LiB⁷⁺ at a bond length of 0.4: a moment bootstrap for the energy, and which identities to add

An electron moves around two fixed nuclei on the z axis: A, of charge 5, at z = −0.2, and B, of charge 3, at z = 0.2. The boron nucleus is A, not B. The electron's distances are a from A and b from B. E is the ground-state energy. In atomic units, without the constant Coulomb energy between A and B,
  H = −∇²/2 + V, with V = −5/a − 3/b.
A large variational calculation gives E ≈ −20.4350 (computed), and the continuum starts at 0. The task is to prove a lower bound without a basis set.

The configurations are |a − b| ≤ 0.4 ≤ a + b. Let c = (a² + b² − 0.16)/(2ab), the cosine of the angle between the directions to A and B. The lowest state is unique and has no nodes, so it is a function of a and b. With Δ = ∇²,
  |∇a|² = 1, |∇b|² = 1, ∇a·∇b = c, Δa = 2/a, Δb = 2/b.

Let ψ be the lowest state, ⟨X⟩ the mean of X with weight |ψ|², and g = ∇ ln ψ. For any function f, ⟨f(H − E)⟩ = 0, which after integrating by parts reads
  ⟨f|g|²/2 + f(V − E) − Δf/4⟩ = 0.
For any vector field Y, integrating by parts gives
  ⟨Y·g + div Y/2⟩ = 0,
where div(h∇v) = ∇h·∇v + hΔv. Here Y and ∇f must stay bounded near the charges, have no jumps, and grow at most like a power, so that no boundary term is left. The bootstrap keeps a few of these identities, forgets that they come from a wave function, and allows any probability distribution of the configuration and of g that satisfies them. The bound is the lowest energy of any allowed distribution. An identity that this distribution already satisfies can't improve it alone. One that it violates may not either, if other distributions tie with it. To prove a bound, add the identities with multipliers, so that f and Y become sums. Completing the square in g gives
  ⟨f(V − E) − Δf/4 + div Y/2 − |Y|²/(2f)⟩ ≤ 0, provided that f ≥ 0.
So if the function in these brackets is nowhere negative with E₀ in place of E, then (E − E₀)⟨f⟩ ≥ 0, and E ≥ E₀. “Proved” means that this was verified rigorously for all configurations by Bernstein subdivision. Proved bounds are rounded down, and the gaps and their percentages come from the bounds and E as printed. Limits are for ε → 0⁺, and a vanishing probability can still add to a mean that is large there. The distributions are rounded, so they meet even the kept identities only to within about 3% of their terms.

Each round scans a list of 30 simple identities for single additions, taking each f with its matching Y. It also looks for groups, by adding all the identities up to some degree and, if they gain, dropping the least useful in turn. It sets aside additions that gain too little, are numerically doubtful, or would bring more than 6 new identities or 17 in all. Of the rest it keeps the one with the largest estimate of ln(old gap/new gap)/(n + 1), even if another has a better bound. Here n is the number of identities added, and the gap is to the computed E. Any other additions shown are picked afterwards, and only if their bounds are worse and don't nearly tie. The tests on the distributions also come afterwards, and play no part in the choice.

Start with (1), (2) and (3):
  (1) f = 1: ⟨|g|²⟩/2 − 5⟨1/a⟩ − 3⟨1/b⟩ − E = 0.
  (2) Y = ∇a: ⟨∇a·g⟩ + ⟨1/a⟩ = 0.
  (3) Y = ∇b: ⟨∇b·g⟩ + ⟨1/b⟩ = 0.
With f = 1 and Y = 5∇a + 3∇b, E ≥ −32 is proved, which leaves a gap of 12 to the computed E.
The allowed distribution with the lowest energy is about this one (computed), which no wave function has:
  probability 1 at a = 0.2, b = 0.6 (on the axis, on the side of A), with g = −5∇a − 3∇b
  probability 6.3ε at a = 0.4 + ε, b = ε (at B), with g = −5∇a − 3∇b
  probability 3ε at a = ε, b = 0.4 + ε (at A), with g = −5∇a − 3∇b

Round 1. Some of the candidate identities, tested on this distribution with E = −32:
  (4) f = b: ⟨b|g|²⟩/2 − ⟨1/b⟩/2 − 3 − 5⟨b/a⟩ − E⟨b⟩ = 0.
    Here the left side is 19.2 − 4.0 − 3.0 − 21.0 + 19.2 ≈ 10.4.
  (5) Y = b∇a: ⟨b∇a·g⟩ + ⟨b/a⟩ + ⟨c⟩/2 = 0.
    Here the left side is −4.80 + 4.20 + 0.50 ≈ −0.10.
  (6) Y = b∇b: ⟨b∇b·g⟩ + 3/2 = 0.
    Here the left side is −4.80 + 1.50 ≈ −3.30.
  (7) Y = a∇a: ⟨a∇a·g⟩ + 3/2 = 0.
    Here the left side is −1.60 + 1.50 ≈ −0.10.
  (8) f = b²: ⟨b²|g|²⟩/2 − 3/2 − 5⟨b²/a⟩ − 3⟨b⟩ − E⟨b²⟩ = 0.
    Here the left side is 11.5 − 1.5 − 11.4 − 1.8 + 11.5 ≈ 8.3.
  (9) Y = b²∇a: ⟨b²∇a·g⟩ + ⟨b²/a⟩ + ⟨bc⟩ = 0.
    Here the left side is −2.88 + 2.28 + 0.60 ≈ 0.00.
  (10) Y = b²∇b: ⟨b²∇b·g⟩ + 2⟨b⟩ = 0.
    Here the left side is −2.88 + 1.20 ≈ −1.68.
  (11) f = a: ⟨a|g|²⟩/2 − ⟨1/a⟩/2 − 5 − 3⟨a/b⟩ − E⟨a⟩ = 0.
    Here the left side is 6.40 − 4.00 − 5.00 − 8.56 + 6.40 ≈ −4.76.
  (12) Y = a∇b: ⟨a∇b·g⟩ + ⟨a/b⟩ + ⟨c⟩/2 = 0.
    Here the left side is −1.60 + 2.85 + 0.50 ≈ 1.75.
Adding identities to those kept so far would give (computed):
  (4), (5), (6) and (7): E ≥ −20.9
  (8), (9) and (10): E ≥ −24.2
  (7), (11) and (12): E ≥ −23.1
Keep (4), (5), (6) and (7). Leaving one of them out would give, for example (computed):
  (4), (5) and (6) alone: E ≥ −22.6
  (4), (5) and (7) alone: E ≥ −22.4
With f = 1 + 1.64b and Y = (1.92 − 1.6a + 16b)∇a + (4.33 − 3.8b)∇b, E ≥ −20.97 is proved, which leaves a gap of 0.54.
The allowed distribution with the lowest energy is about this one (computed), which no wave function has:
  probability 0.65 at a = 0.248, b = 0.474 (on the side of A), with g = −5.12∇a − 1.4∇b
  probability 0.29 at a = 0.41, b = 0.137 (on the side of B), with g = −2.82∇a − 3.11∇b
  probability 0.06 at a = 0.035, b = 0.365 (between A and B, on the side of A), with g = −4.82∇a − 1.84∇b
  probability 0.019ε at a = 1/ε, b = 1/ε + 0.4 (far away, on the axis, on the side of A), with g = −8.78∇a + 2.3∇b

Round 2. Some of the candidate identities, tested on this distribution with E = −20.97:
  (13) f = ab: ⟨ab|g|²⟩/2 − ⟨a/b⟩/2 − ⟨b/a⟩/2 − 3⟨a⟩ − 5⟨b⟩ − ⟨c⟩/2 − E⟨ab⟩ = 0.
    Here the left side tends to +∞.
  (14) Y = ab∇a: ⟨ab∇a·g⟩ + 3⟨b⟩/2 + ⟨ac⟩/2 = 0.
    Here the left side tends to −∞.
  (15) Y = ab∇b: ⟨ab∇b·g⟩ + 3⟨a⟩/2 + ⟨bc⟩/2 = 0.
    Here the left side tends to −∞.
  (11) as above.
    Here the left side is 4.60 − 2.52 − 5.00 − 3.64 + 6.32 ≈ −0.24.
  (12) as above.
    Here the left side is −1.24 + 1.21 + 0.18 ≈ 0.15.
  (8) as above.
    Here the left side tends to +∞.
  (10) as above.
    Here the left side tends to −∞.
  (9) as above.
    Here the left side tends to −∞.
Adding identities to those kept so far would give (computed):
  (13), (14) and (15): E ≥ −20.94
  (11) and (12): E ≥ −20.90
  (12): E ≥ −20.90
  (8), (9) and (10): E ≥ −20.78
Keep (8), (9) and (10). Leaving one of them out would give, for example (computed):
  (8) and (10) alone: E ≥ −20.81
  (8) and (9) alone: E ≥ −20.94
With f = 1 + 0.385b + 0.25b² and Y = (1.764 − a + 13b − 6b²)∇a + (3.554 − 6.5b + 4.4b²)∇b, E ≥ −20.79 is proved, which leaves a gap of 0.36.
The allowed distribution with the lowest energy is about this one (computed), which no wave function has:
  probability 0.426 at a = 0.281, b = 0.494 (on the side of A), with g = −5.15∇a − 1.1∇b
  probability 0.26 at a = 0.476, b = 0.171 (on the side of B), with g = −3.11∇a − 2.4∇b
  probability 0.14 at a = 0.065, b = 0.335 (between A and B, on the side of A), with g = −4.65∇a − 1.62∇b
  probability 0.14 at a = 0.25, b = 0.65 (on the axis, on the side of A), with g = −5.48∇a − 0.88∇b
  probability 0.034 at a = 0.3, b = 0.1 (between A and B, on the side of B), with g = −2.6∇a − 2.83∇b

Round 3. Some of the candidate identities, tested on this distribution with E = −20.79:
  (11) as above.
    Here the left side is 4.31 − 2.44 − 5.00 − 3.45 + 6.19 ≈ −0.39.
  (12) as above.
    Here the left side is −1.21 + 1.15 + 0.18 ≈ 0.12.
  (15) as above.
    Here the left side is −0.469 + 0.447 + 0.095 ≈ 0.073.
Adding identities to those kept so far would give (computed):
  (11) and (12): E ≥ −20.62
  (15): E ≥ −20.70
Keep (11) and (12). Leaving one of them out would give, for example (computed):
  (11) alone: E ≥ −20.69
  (12) alone: E ≥ −20.73
With f = 1 − 0.45a − 0.03b + 0.44b² and Y = (2.73 − 3.33a + 6.7b − 2b²)∇a + (2.416 + 0.5a − 4.26b + 3b²)∇b, E ≥ −20.623 is proved, which leaves a gap of 0.19.
The allowed distribution with the lowest energy is about this one (computed), which no wave function has:
  probability 0.297 at a = 0.11, b = 0.376 (on the side of A), with g = −4.59∇a − 1.3∇b
  probability 0.25 at a = 0.282, b = 0.488 (on the side of A), with g = −4.76∇a − 1.2∇b
  probability 0.24 at a = 0.399, b = 0.148 (on the side of B), with g = −2.85∇a − 2.48∇b
  probability 0.13 at a = 0.29, b = 0.69 (on the axis, on the side of A), with g = −5.14∇a − 0.99∇b
  probability 0.083 at a = 0.88, b = 0.54 (on the side of B), with g = −3.96∇a − 2∇b

Round 4. Some of the candidate identities, tested on this distribution with E = −20.623:
  (14) as above.
    Here the left side is −0.680 + 0.606 + 0.081 ≈ 0.007.
  (16) f = b³: ⟨b³|g|²⟩/2 − 3⟨b⟩ − 5⟨b³/a⟩ − 3⟨b²⟩ − E⟨b³⟩ = 0.
    Here the left side is 1.65 − 1.21 − 2.05 − 0.58 + 2.09 ≈ −0.10.
  (17) Y = b³∇a: ⟨b³∇a·g⟩ + ⟨b³/a⟩ + 3⟨b²c⟩/2 = 0.
    Here the left side is −0.570 + 0.411 + 0.175 ≈ 0.016.
  (18) Y = b³∇b: ⟨b³∇b·g⟩ + 5⟨b²⟩/2 = 0.
    Here the left side is −0.468 + 0.482 ≈ 0.014.
  (13) as above.
    Here the left side is 1.95 − 0.53 − 0.95 − 0.93 − 2.02 − 0.19 + 2.60 ≈ −0.07.
  (19) f = a²: ⟨a²|g|²⟩/2 − 3/2 − 3⟨a²/b⟩ − 5⟨a⟩ − E⟨a²⟩ = 0.
    Here the left side is 1.99 − 1.50 − 1.33 − 1.55 + 2.82 ≈ 0.43.
  (20) Y = a²∇a: ⟨a²∇a·g⟩ + 2⟨a⟩ = 0.
    Here the left side is −0.694 + 0.619 ≈ −0.075.
  (21) Y = a²∇b: ⟨a²∇b·g⟩ + ⟨a²/b⟩ + ⟨ac⟩ = 0.
    Here the left side is −0.634 + 0.443 + 0.162 ≈ −0.029.
  (15) as above.
    Here the left side is −0.576 + 0.465 + 0.100 ≈ −0.011.
Adding identities to those kept so far would give (computed):
  (14): no gain (meaning under about 1% of what is left to gain)
  (16), (17) and (18): no gain
  (19), (20) and (21): E ≥ −20.548
  (21): no gain
  (13), (14) and (15): E ≥ −20.539
Keep (13), (14) and (15). Leaving one of them out would give, for example (computed):
  (13) and (14) alone: E ≥ −20.612
  (13) and (15) alone: E ≥ −20.542
With f = 1 − 0.2a − 0.066b − 0.3ab + 0.5b² and Y = (3.856 − 4a + 2.4b + 2ab + 2b²)∇a + (1.381 + 3.4a − 1.28b − 6ab + 1.5b²)∇b, E ≥ −20.543 is proved, which leaves a gap of 0.11.
The allowed distribution with the lowest energy is about this one (computed), which no wave function has:
  probability 0.385 at a = 0.142, b = 0.351 (on the side of A), with g = −4.5∇a − 1.3∇b
  probability 0.21 at a = 0.5, b = 0.65 (on the side of A), with g = −5.06∇a − 0.96∇b
  probability 0.16 at a = 0.396, b = 0.137 (on the side of B), with g = −3.04∇a − 2.49∇b
  probability 0.14 at a = 0.126, b = 0.526 (on the axis, on the side of A), with g = −5.01∇a − 1.1∇b
  probability 0.086 at a = 0.65, b = 0.35 (on the side of B), with g = −3.33∇a − 2.34∇b
  probability 0.019 at a = 0.27, b = 0.67 (on the axis, on the side of A), with g = −5.26∇a − 0.96∇b

Round 5. Some of the candidate identities, tested on this distribution with E = −20.543:
  (20) as above.
    Here the left side is −0.639 + 0.603 ≈ −0.036.
  (21) as above.
    Here the left side is −0.547 + 0.396 + 0.153 ≈ 0.002.
  (22) f = a²b: ⟨a²b|g|²⟩/2 − ⟨a²/b⟩/2 − 3⟨b⟩/2 − 3⟨a²⟩ − 5⟨ab⟩ − ⟨ac⟩ − E⟨a²b⟩ = 0.
    Here the left side is 0.87 − 0.20 − 0.62 − 0.38 − 0.64 − 0.15 + 1.13 ≈ 0.01.
  (23) Y = a²b∇a: ⟨a²b∇a·g⟩ + 2⟨ab⟩ + ⟨a²c⟩/2 = 0.
    Here the left side is −0.302 + 0.257 + 0.039 ≈ −0.006.
  (24) Y = a²b∇b: ⟨a²b∇b·g⟩ + 3⟨a²⟩/2 + ⟨abc⟩ = 0.
    Here the left side is −0.259 + 0.188 + 0.081 ≈ 0.010.
Adding identities to those kept so far would give (computed):
  (20): E ≥ −20.526
  (21): no gain
  (20) and (21): E ≥ −20.499
  (22), (23) and (24): E ≥ −20.510
Keep (20) and (21). With f = 1 + 0.07a − 0.061b − 0.14ab + 0.27b² and Y = (4.102 − 2.2a + 2.6b − 2.3a² + 3ab − 0.2b²)∇a + (1.334 + 3.6a − 1.905b + 2a² − 5ab + 1.75b²)∇b, E ≥ −20.501 is proved, which leaves a gap of 0.066.

With 17 identities, the gap is 0.57% of the first one, and 0.32% of the binding energy.